Weighted clusters for the spin-1/2 XXZ model on the stacked kagome lattice, J = (0.2, 1), Δ = −0.5

Spins 1/2 sit on the infinite stacked kagome lattice (identical layers directly above each other). Its 3D cell has three sites (A1 to A3), and A2(0,1,0) is A2 shifted by (0,1,0) cells. Each cell's nine bonds form two symmetry classes:
class 1, J₁ = 0.2: A1–A2, A1–A2(0,1,0), A1–A3, A1–A3(−1,1,0), A2–A3, A2–A3(−1,0,0) (in a layer, making sheets)
class 2, J₂ = 1: A1–A1(0,0,1), A2–A2(0,0,1), A3–A3(0,0,1) (between layers, making chains)
H = Σ J (SˣᵢSˣⱼ + SʸᵢSʸⱼ + Δ SᶻᵢSᶻⱼ) counts each bond once, with Δ = −0.5 and ħ = 1. Bound the ground-state energy per site, e.

Bounds are rounded outwards (lower ones down, upper ones up), and a tiny safety margin can shift even round values. Gaps and percentages come from the printed numbers.

Let t₁, t₂ be the means of ⟨SˣSˣ + SʸSʸ⟩ over each class and z₁, z₂ those of ⟨SᶻSᶻ⟩ over each class. Then e = 0.4 t₁ + t₂ − 0.2 z₁ − 0.5 z₂. One bond splits by its total Sᶻ, with levels −0.075, 0.125, −0.025 in class 1; −0.375, 0.625, −0.125 in class 2. Term by term, e ≥ −2 × 0.075 − 0.375 = −0.5250.

Any state bounds e from above. These repeat a unit along the given cell vectors, perhaps with commuting or disjoint gates on top, so that interval arithmetic can evaluate them on the infinite lattice.
optimized unit | repeated by | e ≤
six unentangled spins | (1,0,0) (0,1,0) (0,0,2) | −0.3 + 10⁻⁶
six spins with 18 commuting gates exp(−iθSᶻSᶻ), one a bond, in local axes | (1,0,0) (0,1,0) (0,0,2) | −0.3108
one 12-site and one 6-site cluster | (1,0,2) (1,−1,−2) (0,1,−2) | −0.3108
one 12-site cluster joined by three 4-site gates | (1,0,0) (0,1,2) (0,1,−2) | −0.3137

For Anderson's cluster bound, spread one cell's total couplings, 1.2 for t₁, 3 for t₂, −0.6 for z₁ and −1.5 for z₂, over the matching terms in a cluster, to make an operator W. Averaged over its symmetry copies, ⟨W⟩ = 3e in the ground state, so e ≥ λ/3 for its lowest eigenvalue λ. The weights can be tuned, and other terms added with weights that cancel over equivalent places, since neither changes that average. These are six of 42 clusters tried with tuned weights, each the best trade-off of bound and simplicity in its size range, except V, picked as a weaker contrast:
I, a class-1 triangle with two of its twelve neighbours: A1, A2, A3, A2(0,0,1), A2(0,0,−1)
II, a class-1 triangle with four of its twelve neighbours: A1, A2, A3, A1(0,0,1), A1(0,0,−1), A3(0,0,1), A3(0,0,−1)
III, A1 with its six neighbours and two further sites: A1, A1(0,0,1), A1(0,0,−1), A1(0,0,2), A1(0,0,−2), A2, A3, A2(0,1,0), A3(−1,1,0)
IV, A1 with its six neighbours and four further sites: A1, A1(0,0,1), A1(0,0,−1), A1(0,0,2), A1(0,0,−2), A1(0,0,3), A1(0,0,−3), A2, A3, A2(0,1,0), A3(−1,1,0)
V, a square with six of its 14 neighbours and two further sites: A1, A2, A2(0,0,1), A1(0,0,1), A3, A3(0,0,1), A3(0,0,−1), A3(0,0,2), A1(0,0,−1), A2(0,0,−1), A1(0,0,2), A2(0,0,2)
VI, A1 with its six neighbours and six further sites: A1, A1(0,0,1), A1(0,0,−1), A1(0,0,2), A1(0,0,−2), A1(0,0,3), A1(0,0,−3), A1(0,0,4), A1(0,0,−4), A2, A3, A2(0,1,0), A3(−1,1,0)

The table has certified lower bounds on e, with the number of free weights in brackets. The gap is from a row's best bound to the best trial state's energy, relative to that energy's magnitude, 0.3137.
cluster | sites | bonds by class | equal weights | tuned weights | added pair terms | added four-site terms | gap | seconds
I | 5 | 3+2 | −0.3466 | −0.3409 (2) | none free | none free | 8.7% | 0.1
II | 7 | 5+4 | −0.3561 | −0.3369 (4) | −0.3359 (6) | −0.3345 (20) | 6.6% | 0.5
III | 9 | 6+4 | −0.3378 | −0.3278 (4) | −0.3278 (6) | −0.3278 (8) | 4.5% | 1
IV | 11 | 6+6 | −0.3341 | −0.3248 (6) | −0.3246 (14) | −0.3246 (80) | 3.5% | 5
V | 12 | 12+9 | −0.3374 | −0.3318 (4) | −0.3318 (6) | −0.3317 (111) | 5.7% | 5
VI | 13 | 6+8 | −0.3320 | −0.3235 (8) | −0.3234 (26) | not run | 3.1% | 9
On VI, tuned weights close 46% of the gap from −0.3320 and added pair terms 0.55%. The 11 sites of IV beat the 12 of V by 0.0071.

Number the sites of IV from 1 to 11. Each row's terms share its weight evenly.
for | terms | equal weight | mean in a ground state of that W | tuned weight
t₁ | 1–8, 1–9, 1–10, 1–11 | 0.8 | 0.000 | 0.835
t₁ | 8–9, 10–11 | 0.4 | −0.500 | 0.365
t₂ | 1–2, 1–3 | 1 | −0.314 | 1.537
t₂ | 2–4, 3–5 | 1 | −0.291 | 1.108
t₂ | 4–6, 5–7 | 1 | −0.380 | 0.355
z₁ | 1–8, 1–9, 1–10, 1–11 | −0.4 | 0.000 | −0.406
z₁ | 8–9, 10–11 | −0.2 | −0.250 | −0.194
z₂ | 1–2, 1–3 | −0.5 | −0.076 | −0.681
z₂ | 2–4, 3–5 | −0.5 | −0.060 | −0.659
z₂ | 4–6, 5–7 | −0.5 | −0.132 | −0.16
Equal weights let t₁ be −0.500 on 8–9 but 0.000 on the equivalent 1–8. Tuning gives these two terms the weights 0.18 and 0.21, and both means become −0.125 in a mixture of the tuned W's lowest states. For total Sᶻ = 1/2, 3/2, 5/2, 7/2, 9/2, W's lowest levels are −0.9742, −0.9704, −0.9586, −0.9077, −0.7840, and no other sector goes below the least of them. With these rounded weights, interval Cholesky factorization proves W ≥ −0.9743, so e ≥ −0.3248.

The best lower bound is the table's entry for VI with added pair terms, whose certificate isn't printed. So −0.3234 ≤ e ≤ −0.3137, which is 0.0137 to 0.0234 below the unentangled state's −0.3. Diagonalizing 12 sites with periods (1,0,1) (1,−1,−1) (0,1,−2) gives an uncertified −0.3192.
uncertified mean | optimum of cluster VI | best trial state | difference × coefficient in e
t₁ | −0.1252 | −0.1131 | 0.0048
t₂ | −0.3085 | −0.2933 | 0.0152
z₁ | −0.0093 | −0.0003 | −0.0018
z₂ | −0.0668 | −0.0495 | −0.0087
The last column adds up to 0.0095, which differs from cluster VI's gap of 0.0097 owing to rounding.

Retuning cluster IV, without added terms, at other values of Δ gives these bounds, beside its uncertified means:
Δ | e ≥ | t₁ | t₂ | z₁ | z₂
−1.1 | −0.3851 | 0.00 | 0.00 | 0.25 | 0.25
−0.9 | −0.3151 | 0.00 | 0.00 | 0.25 | 0.25
−0.7 | −0.3122 | −0.11 | −0.30 | 0.02 | −0.05
−0.3 | −0.3406 | −0.12 | −0.32 | −0.01 | −0.08
−0.1 | −0.3587 | −0.12 | −0.32 | −0.01 | −0.09
0.3 | −0.4008 | −0.12 | −0.32 | −0.02 | −0.11
Used as a trial state at another Δ, the original ground state has energy e + (0.4 z₁ + z₂)(Δ + 0.5), which can't be below that row's bound. Since e ≤ −0.3137, Δ = 0.3 gives 0.4 z₁ + z₂ ≥ (−0.4008 + 0.3137)/0.8 ≥ −0.109 and Δ = −0.7 gives 0.4 z₁ + z₂ ≤ (−0.3122 + 0.3137)/(−0.2) ≤ −0.007.